Casimir bounds for Fe₃Cr₂ as a cubane with a dangling site

Sites 1, 2, 3 are Fe³⁺ (s = 5/2); sites 4, 5 are Cr³⁺ (s = 3/2). H = Σ J Sᵢ·Sⱼ over 7 bonds (model values, cm⁻¹):
J = 30 on 1–2, 1–3, 2–3
J = 12 on 1–4, 2–4, 3–4
J = 8 on 4–5
Bound E₀, the lowest of its 3456 energies, by splitting H into solvable pieces.

Bounds are rounded outwards (lower ones down, upper ones up). Gaps, the slack and its shares come from the printed numbers.

If H is a sum of pieces, E₀ is at least the sum of their lowest eigenvalues. S(A) sums the spins on the sites A, so S(A)² = Σ s(s+1) + 2Σ Sᵢ·Sⱼ. Two such spins of sizes a and b, coupled to c (written a ⊗ b → c), have S(A)·S(B) = [c(c+1) − a(a+1) − b(b+1)]/2. Images are under the 6 symmetries generated by (2 3) and (1 2).

Minimizing each bond, E₀ ≥ −3×30×(5/2)×(5/2 + 1) − 3×12×(3/2)×(5/2 + 1) − 8×(3/2)×(3/2 + 1) = −1006.5. That would need S₄·S(1,2,3,5) = −3×5.25 − 3.75 = −19.5, below its minimum −15.

A star is a site with some of its neighbours. A linear program shares the couplings among stars:
  12 S₁·S(2,3,4) ≥ −12×(5/2)×(13/2 + 1) = −225; likewise S₂·S(1,3,4) and S₃·S(1,2,4)
  3 S₁·S(2,3) ≥ −3×(5/2)×(5 + 1) = −45; likewise S₂·S(1,3) and S₃·S(1,2)
  8 S₄·S₅ ≥ −8×(3/2)×(3/2 + 1) = −30
Pairs in several pieces get their full J: 2×12 + 2×3 = 30 on 1–2 (and pairs equivalent by symmetry). So E₀ ≥ −3×225 − 3×45 − 30 = −840. No weights do better: ⟨Sᵢ·Sⱼ⟩ = −7.5 on 1–2, 1–3, 2–3; −3.75 on 1–4, 2–4, 3–4, 4–5 obeys all such inequalities at this energy. But it makes S(1,2,3,4)² = 30 + 2×(−3×7.5 − 3×3.75) = −37.5, below its minimum 0.

Adding triangles and tetrahedra:
  6 S(1,2,3,4)² ≥ 0
  9 S(1,2,3)² ≥ 9×(1/2)×(3/2) = 6.75
  8 S₄·S₅ ≥ −8×(3/2)×(3/2 + 1) = −30
Pairs in several pieces get their full J: 18 + 12 = 30 on 1–2. Subtract the squares' s(s+1) terms, 45×8.75 + 6×3.75 = 416.25. So E₀ ≥ 6.75 − 30 − 416.25 = −439.5. Bicliques such as S(1,2)·S(3,4) gain nothing.

S(A)², S(B)² and S(A)·S(B) commute, so mixed pieces are solvable too, bonded or not:
  8 S₅·S(1,2,3,4) + 6 S(1,2,3,4)² is least at 3/2 ⊗ 1 → 1/2: 8×(−2.5) + 6×2 = −8
  −8 S₅·S(1,2,3) + 9 S(1,2,3)² is least at 3/2 ⊗ 1/2 → 2: −8×0.75 + 9×0.75 = 0.75
Pairs in several pieces get their full J: 18 + 12 = 30 on 1–2; 8 − 8 = 0 on 1–5. Subtract the squares' s(s+1) terms, 6×3.75 + 45×8.75 = 416.25. So E₀ ≥ −8 + 0.75 − 416.25 = −423.5.

Any state's mean energy bounds E₀ from above. A collinear state with 2, 4 down frustrates 1–3, 2–4 and gives −2×187.5 − 2×45 − 18 + 45 + 187.5 = −250.5. In a coupled state Sᵢ acts as gᵢS(A) (projection theorem), with g = 1 at first. Joining A to B adds the energy K times the product S(A)·S(B), where K = Σ J gᵢgⱼ over the bonds between them:
  S₂ with S₃, 5/2 ⊗ 5/2 → 3: product (12 − 8.75 − 8.75)/2 = −2.75, K = 30, energy −82.5; g scales by 1/2 and 1/2.
  S₁ with S(2,3), 5/2 ⊗ 3 → 1/2: product (0.75 − 8.75 − 12)/2 = −10, K = 2×30×(1/2) = 30, energy −300; g scales by (8.75 − 10)/0.75 = −5/3 and 8/3.
  S(1,2,3) with S₅, 1/2 ⊗ 3/2 → 2: product (6 − 0.75 − 3.75)/2 = 0.75, K = 0, energy 0; g scales by (0.75 + 0.75)/6 = 1/4 and 3/4.
  S(1,2,3,5) with S₄, 2 ⊗ 3/2 → 1/2: product (0.75 − 6 − 3.75)/2 = −4.5, K = 12×(−5/12) + 2×12×(1/3) + 8×(3/4) = 9, energy −40.5.
So E₀ ≤ −82.5 − 300 − 40.5 = −423, with S = 1/2.

method | certified E₀ | relative gap to −423.161
7 bonds | ≥ −1006.50 | 138%
+ 23 stars | ≥ −840.00 | 98.5%
+ 5 triangles and tetrahedra | ≥ −439.50 | 3.9%
+ 3 bicliques | ≥ −439.50 | 3.9%
2 pieces as above | ≥ −423.50 | 0.080%
SDP, ⟨O†O⟩ ≥ 0 for O linear in the spins (4 moments, <0.1 s) | ≥ −432.76 | 2.3%
SDP, O quadratic (20 moments, <0.1 s) | ≥ −424.40 | 0.29%
collinear | ≤ −250.50 | 41%
coupled | ≤ −423.00 | 0.038%
diagonalization (blocks ≤ 68, <0.1 s) | −423.162 to −423.161 | 0

Uncertified ⟨Sᵢ·Sⱼ⟩, averaged over images, in one of the degenerate ground states (coupled state in brackets): −4.25 (−4.25) on 1–2, −0.40 (−0.38) on 1–4, −3.29 (−3.38) on 4–5. The last split's slack, −423.161 + 423.5 = 0.339, divides among its pieces by how far their means in that state (from unrounded correlations) exceed their minima:
piece | mean | minimum | share with images
8 S₅·S(1,2,3,4) + 6 S(1,2,3,4)² | −7.773 | −8 | 67%
−8 S₅·S(1,2,3) + 9 S(1,2,3)² | 0.861 | 0.75 | 33%

Diagonalization finds S = 1/2 for the ground state. It puts other total spins, led by 3/2, above −410.09, so at least 13.071 cm⁻¹ higher.